A Delsarte–Yudin test of an extended cyclic code of length 16 and dimension 7 over GF(2) as a ground state of 1/r² on S¹⁵

N = 128 classical particles lie on the unit sphere in ℝ¹⁶, and r is the chord between two. The energy E sums 1/r² over all 8128 pairs, and E₀ is its minimum. The candidate is the sequences of length 15 over GF(2) that obey the linear recurrence with characteristic polynomial z⁷ + z⁶ + z⁵ + z² + z + 1, each followed by its sum, with each symbol replaced by ±1 and the whole vector normalized.

Bounds are rounded outwards (lower ones down, upper ones up). Unlike other decimals, differences from a bound (also as percentages) use its printed value, and shares of the slack are rounded so that they add up.

Words that differ in w places have the inner product 1 − (1/8)w. The code is linear, and listing it gives each word's partners as 5 at w = 4, 28 at w = 6, 60 at w = 8, 28 at w = 10, 5 at w = 12, 1 at w = 16.

With t = x·y = 1 − r²/2, a pair has f(t) = 1/(2 − 2t). The zonal polynomials of S¹⁵ are P₁ = t, P₂ = (16t² − 1)/15, P₃ = (6t³ − t)/5, P₄ = (120t⁴ − 36t² + 1)/85, … Decimals are calculated from unrounded values, and then rounded.
t | partners n | f | P₂ | P₃ | P₄
−1 | 1 | 1/4 | 1 | −1 | 1
−1/2 | 5 | 1/3 | 1/5 | −1/20 | −1/170
−1/4 | 28 | 2/5 | 0 | 1/32 | −5/544
0 | 60 | 1/2 | −1/15 | 0 | 1/85
1/4 | 28 | 2/3 | 0 | −1/32 | −5/544
1/2 | 5 | 1 | 1/5 | 1/20 | −1/170
So E/N = ½ Σ n f = 4007/120. The candidate's structure factors S_k = 1 + Σ n P_k are S₁ = 0, S₂ = 0, S₃ = 0, S₄ = 145/68, so it's a 3-design. Any configuration's S_k are sums of squares, and for h = Σ c_k P_k,
2E/N = 128c₀ − h(1) + Σ n (f − h) + Σ_(k≥1) c_k S_k.
A bound needs h ≤ f and c₁, c₂, … ≥ 0.

In an ideal 3-design, the 127 partners would have Σt = −1, Σt² = 7, Σt³ = −1. Gauss quadrature puts them at the roots of 37t² + 5t − 2, that is at −0.3097, 0.1745, with weights 47.84, 79.16. Let h touch f nearby. The divided differences of f at −1/3, −1/3, 1/5, 1/5 are
order 0: 3/8, 3/8, 5/8, 5/8
order 1: 9/32, 15/32, 25/32
order 2: 45/128, 75/128
order 3: 225/512
Newton's products expand as
t + 1/3 = 1/3 + P₁
(t + 1/3)² = 25/144 + (2/3) P₁ + (15/16) P₂
(t + 1/3)²(t − 1/5) = 1/144 + (13/90) P₁ + (7/16) P₂ + (5/6) P₃
So h = 4365/8192 + (593/1024) P₁ + (4275/8192) P₂ + (375/1024) P₃. The slack f − h = (225/512)(t + 1/3)²(t − 1/5)²/(1 − t) is nonnegative on [−1, 1). Hence E₀/N ≥ (128c₀ − h(1))/2 = (128 × 4365/8192 − 2)/2, and
33.101 ≤ E₀/N ≤ 33.392.

These bounds differ by 0.291, which is 36% of the 0.801 saved over random positions. Of the slack, 24.2% comes from t = −1, 3.4% from t = −1/2, 2.4% from t = −1/4, 20.2% from t = 0, 2.4% from t = 1/4 and 47.4% from t = 1/2. The candidate is not a ground state: numerical descent reaches a verified E/N ≤ 33.147, which is below the candidate's E/N by 0.245, or 84% of the gap. So 33.101 ≤ E₀/N ≤ 33.147.

Lower degrees give 31.5 (degree 1, contacts at −0.008) and 32.41 (degree 2, contacts at −1, 0.048).